How much frustration a ferromagnet on the J₁–J₂ pyrochlore lattice survives, J = (−1, J₂)

Spins 1/2 sit on the infinite J₁–J₂ pyrochlore lattice. Its 3D cell has four sites (A1 to A4), and A2(0,0,1) is A2 shifted by (0,0,1) cells. Each cell's 36 bonds form two symmetry classes:
class 1, J₁ = −1: A1–A2, A1–A2(0,0,1), A1–A3, A1–A3(1,0,0), A1–A4, A1–A4(0,1,0), A2–A3(1,0,0), A2–A3(0,0,−1), A2–A4(0,1,0), A2–A4(0,0,−1), A3–A4, A3–A4(−1,1,0) (first neighbours, making a connected net)
class 2, J₂ > 0: A1–A2(−1,0,0), A1–A2(0,−1,0), A1–A2(1,0,1), A1–A2(0,1,1), A1–A3(0,1,0), A1–A3(0,0,−1), A1–A3(1,−1,0), A1–A3(1,0,1), A1–A4(1,0,0), A1–A4(0,0,−1), A1–A4(−1,1,0), A1–A4(0,1,1), A2–A3, A2–A3(0,1,0), A2–A3(1,0,−1), A2–A3(1,−1,−1), A2–A4, A2–A4(1,0,0), A2–A4(0,1,−1), A2–A4(−1,1,−1), A3–A4(−1,0,0), A3–A4(0,1,0), A3–A4(−1,0,−1), A3–A4(0,1,1) (second neighbours, making a connected net)
H = Σ J Sᵢ·Sⱼ counts each bond once, with ħ = 1. Bound J₂*, the largest J₂ at which the fully polarized state is a ground state.

Bounds are rounded outwards (lower ones down, upper ones up), and a tiny safety margin can shift even round values. Gaps and percentages come from the printed bounds.

Let p₁, p₂ average the singlet projector Π = 1/4 − S·S by class. A cell's energy exceeds the polarized state's by 12p₁ − 24J₂p₂. Three spins obey aΠ₁₂ + bΠ₂₃ ≥ Π₁₃/(1/a + 1/b) for a, b > 0, like conductances in series. The path A1–A3–A2(−1,0,0) spans a class-2 bond. Sharing each ferromagnetic coupling among that path's symmetry copies gives 1/4 to each of its two class-1 bonds. So J₂* ≥ 1/(2 × 4) = 1/8.

To test a magnon, tilt the spins by small angles proportional to u = 1, 0, 1, 1 on A1, A2, A3, A4, changing sign with each step along the third axis. A bond's Π is then proportional to (Δu)², and by class Σ(Δu)² is 6 × 1² = 6 and 12 × 1² + 6 × 2² = 36. So J₂* ≤ 6/36 = 1/6 < 0.167.

Each of these optimized states lies below the polarized one for J₂ over its entry, by interval arithmetic.
state | J₂* ≤
16 unentangled spins, repeated by (1,0,2) (1,0,0) (1,−2,0), with p₂ = 0.21 | 0.179
one 16-site cluster, repeated by (1,0,2) (1,0,0) (1,−2,0), with p₂ = 0.03 | 0.168
one 16-site cluster joined by four 4-site gates, repeated by (1,0,2) (1,0,0) (1,−2,0), with p₂ = 0.25 | 0.167
A search for compact bound states of two, three or four magnons found none that beats one magnon.

Spread the coefficients of 12p₁ − 24J₂p₂ over a cluster to make an operator W, perhaps with added terms whose weights cancel over equivalent places. If W ≥ 0, then summing its symmetry copies shows that no state lies below the polarized one, so J₂* ≥ J₂. Here are six of 47 clusters tried with tuned weights, each the best trade-off of bound and simplicity in its size range, except V, picked as a weaker contrast:
I, A1 with three of its 18 neighbours: A1, A2, A3, A4
II, a triangle with five of its 33 neighbours: A1, A2, A4, A1(0,−1,−1), A2(0,−1,0), A4(0,0,−1), A3, A3(1,0,0)
III, a square with seven of its 45 neighbours: A1, A3, A1(−1,0,−1), A4(0,0,−1), A2, A3(0,0,−1), A2(−1,0,0), A4, A4(−1,0,−1), A1(0,−1,−1), A2(0,−1,0)
IV, a tetrahedron with eight of its 37 neighbours and one further site: A1, A2, A3, A4, A2(−1,0,0), A2(0,−1,0), A3(0,0,−1), A4(0,0,−1), A1(−1,0,−1), A1(0,−1,−1), A3(0,−1,−1), A4(−1,0,−1), A1(−1,−1,−1)
V, A1 with six of its 18 neighbours and six further sites: A1, A2, A3, A4, A2(0,0,1), A3(1,0,0), A4(0,1,0), A1(1,0,0), A1(−1,0,0), A1(0,1,0), A1(0,−1,0), A1(0,0,1), A1(0,0,−1)
VI, a class-1 bond with ten of its 26 neighbours and two further sites: A1, A2, A3(1,0,0), A4(0,1,0), A3, A4, A3(0,0,−1), A4(0,0,−1), A3(0,−1,−1), A4(−1,0,−1), A2(−1,0,0), A2(0,−1,0), A1(−1,0,−1), A1(0,−1,−1)
The table has the best J₂ at which a search by Newton's method certified each, to 0.001, with the number of free weights in brackets.
cluster | sites | equal weights | tuned weights | added pair terms | added four-site terms | gap relative to 0.167 | seconds
I | 4 | 0.083 | 0.133 (2) | none free | none free | 20% | 0.1
II | 8 | 0.108 | 0.139 (9) | 0.139 (11) | 0.141 (59) | 16% | 0.8
III | 11 | 0.081 | 0.143 (17) | 0.143 (26) | not run | 14% | 3
IV | 13 | 0.122 | 0.145 (23) | 0.146 (35) | not run | 13% | 13
V | 13 | 0.124 | 0.136 (3) | 0.136 (4) | not run | 19% | 5
VI | 14 | 0.114 | 0.146 (14) | 0.147 (21) | not run | 12% | 20

At J₂ = 0.14, number the sites of VI from 1 to 14 and share out these weights evenly:
Π, class 1, total 12: 1.6 over 1–2; 0.5 over 1–3, 1–4, 2–3, 2–4; 3 over 1–5, 1–6, 2–7, 2–8; 0 over 3–4; 0.6 over 5–6, 7–8; 3 over 5–11, 6–12, 7–13, 8–14; 0.9 over 9–10; 1.7 over 9–12, 9–14, 10–11, 10–13; 0.7 over 11–13, 12–14
Π, class 2, total −3.36: −1.1 over 1–7, 1–8, 2–5, 2–6; −0.4 over 1–11, 1–12, 2–13, 2–14; −0.2 over 3–6, 3–8, 4–5, 4–7; −0.46 over 5–10, 6–9, 7–10, 8–9; −0.4 over 5–12, 6–11, 7–14, 8–13; −0.3 over 5–13, 6–14, 7–11, 8–12; −0.5 over 9–11, 9–13, 10–12, 10–14
Interval Cholesky factorization proves W ≥ 0.022 outside the polarized multiplet, where it vanishes, so J₂* ≥ 0.14. The table's 0.146 comes from a separate certificate at that J₂, with the weights tuned to seven decimals.

The best lower bound is the table's entry for VI with added pair terms, whose certificate isn't printed. So 0.147 ≤ J₂* ≤ 0.167. Cluster VI closes 52% of the distance from 0.125 to 0.167. No state tried beats the single magnon's 0.167, but the bounds leave room for one.